The quadrupole moment Θ_zz of OCl⁻ from density matrices under an energy cap

OCl⁻ has a bond of 1.71 Å, with z pointing from O to Cl. Ĥ is the Coulomb Hamiltonian of 10 electrons (16 more are frozen) in 8 orbitals: 2π⁴ 7σ² 3π⁴ of Hartree–Fock (RHF) in aug-cc-pVDZ, and the span of their 3 most occupied MP2 natural virtuals. Its rounded integrals define a finite-basis problem, not the continuum one. Energies are in mEh, with totals counted from E(RHF) = −534.308 Eh. The Fock levels are 2π −288 (58% on Cl), 7σ −274 (56% on Cl), 3π −142 (56% on O), 8σ 542 (61% on O) and 4π 1032. Percentages are uncertified weights of orbitals on atoms and, below, of vectors in excitations i → a of the RHF determinant (only the largest are listed).

ψ is the lowest of 326 ¹A₁ states (in C₂v), and A is the quadrupole moment Θ_zz, ½Σq(3z² − r²) over all charges q, about the centre of nuclear charge (in ea₀²). Operators are projected on these states. Enclose ⟨A⟩ in ψ by semidefinite programs over the 337 elements of the one- and two-electron density matrices, given the electron number N, the spin S and an upper bound U on the energy. Bounds are rounded outwards. Widths are taken from the printed bounds; other table entries, intermediate steps and diagnostics use unrounded values.

The one-electron matrix of A has the rounded eigenvalues −5.33, −4.79 (×2), −3.4, −3.06 (×2), 0.26 (×2), and the nuclei and frozen electrons add 24.83. Filling the unrounded ones from either end with 5 pairs gives A₋ = −18 ≤ A ≤ A₊ = 6.9. Shell by shell, RHF gives 24.834 (nuclei and frozen electrons) − 4×1.627 (2π) − 2×4.757 (7σ) − 4×3.050 (3π) ≈ −3.39. Every state has ⟨O†O⟩ ≥ 0 for O ~ aa (D), a†a† (Q) and a†a (G), and ⟨O†O + OO†⟩ ≥ 0 for aaa (T1) and a†aa (T2). For O ~ a†a that keep its spin and spatial symmetry, the eigenstate ψ also obeys 7 Brillouin equations ⟨[Ĥ, O]⟩ = 0 (B) and, being the lowest, stability, ⟨[O†, [Ĥ, O]]⟩ ≥ 0 (St). So ⟨A⟩ lies between the extremes of A over all density matrices that pass these tests and have ⟨Ĥ⟩ ≤ U; no gap is needed. With U = −89.60, from full CI, verified dual solutions give these intervals, whose widths are in units of 0.151, the distance from RHF's −3.387 to the uncertified true −3.236:
conditions | largest block | seconds | energy ≥ | ⟨A⟩ | width
D and occupations ≤ 2 | 15 | 0.12 | −6613 | [−17.9, 4.8] | 150
DQ | 15 | 0.18 | −564 | [−7.6, 1.1] | 58
DQG | 22 | 0.42 | −95.6 | [−3.71, −2.77] | 6.2
DQG + B | 22 | 0.40 | −95.6 | [−3.34, −3.13] | 1.4
DQG + T1 + T2 | 144 | 5.8 | −89.89 | [−3.34, −3.13] | 1.4
DQG + T1 + T2 + B | 144 | 5.7 | −89.89 | [−3.254, −3.217] | 0.25

B removes 78% of the DQG width. It cannot raise the energy bound, since the relaxed set is closed under orbital rotations. T1 and T2 take the distance from that bound to U from 6 to 0.29, for which a square-root law predicts a width of 0.94×√(0.29/6) ≈ 0.21; it is 0.21. Keeping occupations between 0 and 2, DQG + B gives [−3.35, −3.10] without D, [−3.56, −3.05] without Q and [−6.6, 0.5] without G.

On states of this N and S, with the squares O†O sorted by O's spin, the DQG certificates read, with rounded multipliers, A + 3.71 ⪰ 0.0405(U − Ĥ) + squares, whose mean in ψ includes 57% from singlet G, 19% from triplet G and 10% from triplet Q; and −2.77 − A ⪰ 0.0378(U − Ĥ) + squares, whose mean in ψ includes 59% from singlet G, 15% from triplet G and 10% from singlet Q. DQG's extreme one-electron density matrices (uncertified) differ most in:
element | of A | at the minimum | in ψ | at the maximum
2π–4π | 1.56 | −0.035 | 0.025 | 0.085
7σ–8σ | 0.88 | −0.088 | −0.052 | −0.004
3π–4π | 0.09 | −0.042 | −0.019 | 0.005
4π (one orbital) | −2.91 | 0.025 | 0.024 | 0.031
The minimum has |⟨[Ĥ, O]⟩| = 160 for the rotation of 2π into 4π, and a violated doublet T2 condition, led by a†(7σ) a(8σ) a(3π). The maximum has |⟨[Ĥ, O]⟩| = 150 for the rotation of 2π into 4π, and a violated doublet T2 condition, led by a†(7σ) a(8σ) a(7σ).

Looser caps give these intervals, beside the extremes over genuine states under the same cap:
cap U | all ¹A₁ states (uncertified) | DQG | DQG + B | DQG + B + St
none | – | [−18.0, 6.9] | [−15.4, 6.6] | [−11.0, 2.1]
0 (RHF) | [−5.2, −1.5] | [−5.3, −1.4] | [−4.1, −2.7] | [−4.1, −2.7]
−84.8 (CISD) | [−3.66, −2.82] | [−3.9, −2.6] | [−3.38, −3.09] | [−3.38, −3.09]
−89.60 (full CI) | [−3.252, −3.220] | [−3.71, −2.77] | [−3.34, −3.13] | [−3.34, −3.13]

Under the RHF and CISD caps, DQG + B gives a narrower interval than perfect knowledge of which density matrices belong to states would. With no cap, B and St leave 53% of DQG's interval, and B alone 88%. The RHF value, −3.38698, is first excluded by DQG + B, and DQG + T1 + T2 + B proves that correlation in this space raises ⟨A⟩ by 0.132 to 0.170 ea₀². ⟨A⟩ is negative, as DQG is the first to prove.